Electron capture from hydrogen (n = 2) into Si¹³⁺ (n = 18)

An electron in ℝ³ has H = −½Δ − 14/r_A − 1/r_B in atomic units, with A and B fixed R apart. In ξ = (r_A+r_B)/R and η = (r_B−r_A)/R, the level 18wπ of SiH¹⁴⁺ has axial angular momentum m = 1, no node in ξ and 16 nodes in η, and 19xπ has one more in η (the names are those of the united atom). How close do their energies E come for 60 ≤ R ≤ 80?

Bounds are rounded outwards (lower ones down, upper ones up). Percentages and the tables' bounds on the gap come from the printed numbers.

A's n = 18 parabolic state with n₁ = 0, n₂ = 16 has E ≈ −49/162 − 1/R − 216/(7R²) − 1003/R³, and B's n = 2 state with n₂ = 0 has E ≈ −1/8 − 14/R + 84/R³. To order 1/R these uncertified curves meet at 13/(115/648) = 73.3, and with all their terms at 69.5. Their combinations have 16 + 0 = 16 or 17 nodes in η.

With E = −2p²/R², 2r_Ar_B(H−E) is the sum of X = −∂(ξ²−1)∂ + 1/(ξ²−1) + p²(ξ²−1) − 15Rξ on ξ > 1 and Y = −∂(1−η²)∂ + 1/(1−η²) + p²(1−η²) − 13Rη on |η| < 1. Both levels use X's lowest eigenvalue α, with Y's 17th or 18th β. Those never coincide, so 18wπ and 19xπ can't cross. As α + β grows with p and vanishes at a level, the level is above a trial energy exactly when α + β > 0 there. On Laguerre and Legendre series, X and Y are diagonal plus a sum of squares. Dropping the squares beyond a cut gives exact floors under α and β, and zeroing the coefficients beyond it gives ceilings.
At R = 68.425 and p = 27.797, 18wπ has α ≤ −957.46 and β ≤ 957.40, so α + β ≤ −0.06, and 19xπ has α ≥ −957.47 and β ≥ 957.50, so α + β ≥ 0.03. In Y, 772.7(1−η²) − 889.5η crests at η = −0.58 with the value 1028.7, 71.3 above 18wπ's β ≈ 957.4, so the electron has to tunnel from B to A.

At 68.425, cuts at N Laguerre and L Legendre terms give:
N | L | 18wπ | 19xπ | apart by at least | time
3 | 36 | [−0.573, −0.329] | [−0.526, −0.303] | overlap | 70 ms
4 | 39 | [−0.459, −0.330] | [−0.407, −0.317] | overlap | 70 ms
4 | 42 | [−0.3365, −0.3300] | [−0.3305, −0.3266] | overlap | 70 ms
4 | 46 | [−0.33058, −0.33008] | [−0.33040, −0.32993] | overlap | 80 ms
5 | 50 | [−0.3301247, −0.3301206] | [−0.3300290, −0.3300249] | 0.0000916 | 80 ms
6 | 54 | [−0.3301211, −0.3301209] | [−0.3300254, −0.3300252] | 0.0000955 | 80 ms

From 60 to 80 the two trade places. The last column has each one's probability (uncertified) of being on B's side of the crest in Y's potential.
R | 18wπ | 19xπ | gap ≤ | on B
60 | [−0.360, −0.359] | [−0.340, −0.339] | 0.021 | >0.99, 0.02
68.3 | [−0.33046, −0.33045] | [−0.33017, −0.33016] | 0.00030 | 0.97, 0.03
68.39 | [−0.33021, −0.33020] | [−0.33008, −0.33007] | 0.00014 | 0.80, 0.20
68.425 | [−0.33012100, −0.33012099] | [−0.33002530, −0.33002529] | 9.58×10⁻⁵ | 0.47, 0.53
68.45 | [−0.33009, −0.33008] | [−0.32997, −0.32996] | 0.00013 | 0.23, 0.77
68.5 | [−0.33003, −0.33002] | [−0.32984, −0.32983] | 0.00020 | 0.06, 0.94
80 | [−0.324, −0.323] | [−0.301, −0.300] | 0.024 | <0.01, >0.99

A table says nothing between its rows, but the product RE falls as R grows, by the virial theorem. So on a stretch [x, y] the gap is at least (y × 19xπ's floor at y − x × 18wπ's ceiling at x)/y. For instance,
on [74.9, 80], (74.9×0.325 − 80×0.301)/80 ≥ 0.00328;
on [72.1, 74.9], (72.1×0.327 − 74.9×0.313)/74.9 ≥ 0.00177;
on [70.5, 72.1], (70.5×0.3285 − 72.1×0.3196)/72.1 ≥ 0.00161;
on [68.428, 68.44], (68.428×0.330115 − 68.44×0.329994)/68.44 ≥ 6.31×10⁻⁵;
on [68.416, 68.428], (68.416×0.330138 − 68.428×0.33002)/68.428 ≥ 6.01×10⁻⁵;
on [68.403, 68.416], (68.403×0.330168 − 68.416×0.330042)/68.416 ≥ 6.32×10⁻⁵;
on [62.9, 65.6], (62.9×0.3482 − 65.6×0.3326)/65.6 ≥ 0.00126;
on [60, 62.9], (60×0.359 − 62.9×0.336)/62.9 ≥ 0.00644.
25 stretches prove a gap of at least 5.00×10⁻⁵, 42 stretches (2.9 s) prove 8.80×10⁻⁵, and 73 stretches (4.9 s) prove 9.40×10⁻⁵. So the least gap is in [9.40×10⁻⁵, 9.58×10⁻⁵], which fixes it to 1.9%; its top end is 0.077% of hydrogen's n = 2 binding energy.

The slopes of the two series differ by 13/R² − 61.7/R³ − 3260/R⁴ = 0.00244 at R = 68.4. With that, Landau–Zener theory (no bound) gives even odds of capture in one passage at the radial speed π(9.58×10⁻⁵)²/(2 ln 2 × 0.00244) = 8.5×10⁻⁶.